Exactly solvable pieces for the mixed-spin (5/2, 1/2) Heisenberg model on a bond-depleted triangular lattice, J = (2/3, 1, 1)

Spins 5/2 (A sites) and 1/2 (B and C sites) sit on an infinite triangular lattice with 2/9 of its bonds removed. Its 2D cell has nine sites (A1, A2, B, C1 to C6), and C5(1,0) is C5 shifted by (1,0) cells. Each cell's 21 bonds form three symmetry classes:
class 1, J₁ = 2/3: C1–C4, C2–C3, C5–C6 (making dimers)
class 2, J₂ = 1: A1–C1, A1–C2, A1–C3, A1–C4, A1–C5(1,0), A1–C6(1,0), A2–C1(0,−1), A2–C2, A2–C3, A2–C4(0,−1), A2–C5, A2–C6 (making a connected net)
class 3, J₃ = 1: B–C1, B–C2, B–C3(−1,1), B–C4(−1,0), B–C5, B–C6(0,1) (making six-arm stars)
H = Σ J Sᵢ·Sⱼ counts each bond once, with ħ = 1. Bound the ground-state energy per site, e.

Decimal bounds are rounded outwards (lower ones down, upper ones up). Gaps and percentages come from the printed numbers.

Let cₖ be the mean of ⟨S·S⟩ over class k. The classes have 1/3, 4/3 and 2/3 bonds per site, so e = (2/9)c₁ + (4/3)c₂ + (2/3)c₃. An operator inequality on a small piece, averaged over its symmetry copies, constrains c₁, c₂ and c₃ in any state. Minimizing e under such constraints gives a lower bound. A piece's sites are numbered as listed, and a sum of spins shares its letter with its quantum number.

Single bonds allow −3/4 ≤ c₁, c₃ ≤ 1/4 for spins 1/2 and 1/2 and −7/4 ≤ c₂ ≤ 5/4 for spins 1/2 and 5/2, so e ≥ −3, with the optimum c = (−3/4, −7/4, −3/4).

Stars.
(a) On the three-arm star {C1, B, A1, A2(0,1)}, K = S₂+S₃+S₄ and T = S₁+K give S₁·K = (1/2)T(T+1) − (1/2)K(K+1) − 3/8, with minimum −13/4 at (K, T) = (11/2, 5) (next −11/4 at (9/2, 4), then −9/4 at (7/2, 3)). Its bonds 1–3, 1–4 (class 2) and 1–2 (class 3) give 2c₂ + c₃ ≥ −13/4, which the last optimum's −17/4 violates.
(b) On the four-arm star {C1, B, C4, A1, A2(0,1)}, K = S₂+S₃+S₄+S₅ and T = S₁+K give S₁·K = (1/2)T(T+1) − (1/2)K(K+1) − 3/8, with minimum −7/2 at (K, T) = (6, 11/2) (next −3 at (5, 9/2), then −5/2 at (4, 7/2)). Its bonds 1–3 (class 1), 1–4, 1–5 (class 2) and 1–2 (class 3) give c₁ + 2c₂ + c₃ ≥ −7/2, which the last optimum's −5 violates.
By (a) and (b), e = (4/9)(2c₂ + c₃) + (2/9)(c₁ + 2c₂ + c₃) ≥ −13/9 − 7/9 = −20/9, now at c = (−1/4, −35/24, −1/3).

Simplices.
(c) On the triangle {C1, C4, A1}, T = S₁+S₂+S₃ gives S₁·S₂ + S₁·S₃ + S₂·S₃ = (1/2)T(T+1) − 41/8, with minimum −13/4 at T = 3/2 (next −3/4 at 5/2, then 11/4 at 7/2). Its bonds 1–2 (class 1) and 1–3, 2–3 (class 2) give c₁ + 2c₂ ≥ −13/4, which the last optimum's −19/6 satisfies.
They gain nothing, as c = (−1/4, −35/24, −1/3) still satisfies the one inequality kept for these pieces.

Complete multipartite pieces gain nothing, as c = (−1/4, −35/24, −1/3) still satisfies both inequalities kept for these pieces: 4c₂ ≥ −6, from equal weights on the square {C2, C3, A1, A2} (opposite corners first); and 2c₂ + 2c₃ ≥ −4, from equal weights on the square {C1, C2, B, A1} (opposite corners first).

Pieces with weighted inner bonds.
(d) On the 5-site piece {C1, B, C4, A1, A2(0,1)}, K = S₄+S₅, L = S₃+K, M = S₂+L and T = S₁+M give 11S₁·M + S₃·K = (11/2)T(T+1) − (11/2)M(M+1) + (1/2)L(L+1) − (1/2)K(K+1) − 9/2, with minimum −36 at (K, L, M, T) = (5, 9/2, 5, 9/2) and (5, 11/2, 6, 11/2) (next −31 at (4, 9/2, 5, 9/2)). Its bonds 1–3 (class 1), 1–4, 1–5, 3–4, 3–5 (class 2) and 1–2 (class 3), counted with their weights, give 11c₁ + 24c₂ + 11c₃ ≥ −36, which the last optimum's −497/12 violates.
The new optimum also rests on a piece of an earlier kind.
(e) On the six-arm star {B, C1, C2, C5, C4(−1,0), C6(0,1), C3(−1,1)}, K = S₂+…+S₇ and T = S₁+K give S₁·K = (1/2)T(T+1) − (1/2)K(K+1) − 3/8, with minimum −2 at (K, T) = (3, 5/2) (next −3/2 at (2, 3/2), then −1 at (1, 1/2)). Its six bonds of class 3 give 6c₃ ≥ −2, which the last optimum's −2 just meets.
By (a), (e) and (d), e = (14/33)(2c₂ + c₃) + (1/297)(6c₃) + (2/99)(11c₁ + 24c₂ + 11c₃) ≥ −91/66 − 2/297 − 8/11 = −1255/594, now at c = (8/33, −35/24, −1/3).

Trial states give upper bounds.
Put C1, C2, C3, C4, C5 and C6 down and A1, A2 and B up in every cell. Then 0 of 3, 12 of 12 and 6 of 6 bonds are antiparallel, so c = (1/4, −5/4, −1/4) and e ≤ −16/9 < −1.7777.
On each antiparallel bond, with i up and j down, now apply exp(−2iθ SˣᵢSʸⱼ), and write s = sin θ, u = cos θ. These gates commute, and a partner of spin S shortens a site's mean spin by u^(2S). Summing 2S over a site's partners gives m = 6 (A1, A2, B) and 11 (C1, C2, C3, C4, C5, C6). With g = uᵐ⁻¹, a gated bond's ⟨S·S⟩ is multiplied by gᵢgⱼ + s(gᵢ + gⱼ), and any other's by u^(2S) for each partner that its ends don't share:
  c₁ = (1/4)u²
  c₂ = −(5/4)u¹⁵ − (5/4)su⁵ − (5/4)su¹⁰
  c₃ = −(1/4)u¹⁵ − (1/4)su⁵ − (1/4)su¹⁰
At s = 0.12, c ≈ (0.2464, −1.4053, −0.2811) and e ≤ −2.0063.

Each row keeps the pieces above it, except in the last column. Gaps run from the exact fractions above to the −2.0063 of the gated state, relative to its magnitude.
pieces added | inequalities kept for these pieces (the strongest for each left side) | e ≥ | gap | e ≥ from these and single bonds
single bonds | 6 | −3.0000 | 50% | −3.0000
stars | 9 | −2.2223 | 11% | −2.2223
simplices | 1 | −2.2223 | 11% | −2.7778
complete multipartite pieces | 2 | −2.2223 | 11% | −2.5000
pieces with weighted inner bonds | 19 | −2.1128 | 5.3% | −2.1389
The last column also rests on:
  for simplices, e = (8/9)c₂ + (2/3)c₃ + (2/9)(c₁ + 2c₂) ≥ −14/9 − 1/2 − 13/18 = −25/9
  for complete multipartite pieces, e = (2/9)c₁ + (1/6)(4c₂) + (1/3)(2c₂ + 2c₃) ≥ −1/6 − 1 − 4/3 = −5/2
  for pieces with weighted inner bonds, e = (7/18)(−c₁) + (1/18)c₃ + (1/18)(11c₁ + 24c₂ + 11c₃) ≥ −7/72 − 1/24 − 2 = −77/36
Of the inequalities kept in all rows together, 24 aren't printed above, as no bound in the table needs them.

So −2.1128 ≤ e ≤ −2.0063. The gated state leaves slack 0.1583 in (a), 0.3134 in (e) and 1.8911 in (d). Multiplied by 14/33, 1/297 and 2/99, that is 63%, 1% and 36% of the gap of 0.1065. With e ≤ −2.0063, single bonds and the lettered inequalities force c₁ ≥ −0.032; −1.730 ≤ c₂ ≤ −1.332; c₃ ≥ −0.334. Separable pairs have c₂ ≥ −5/4, so there are entangled bonds in class 2.

Varying J₁ alone also uses:
  6c₁ + 4c₂ ≥ −9/2, from weights 6 (3–4) and 1 (1–3, 1–4, 2–3, 2–4) on the braced square {A1, A2, C2, C3}
The bound is then a broken line:
J₁ | optimal c | e ≥
0 to 11/6 | (8/33, −35/24, −1/3) | −13/6 + (8/99)J₁
11/6 to 2 | (16/75, −289/200, −1/3) | −967/450 + (16/225)J₁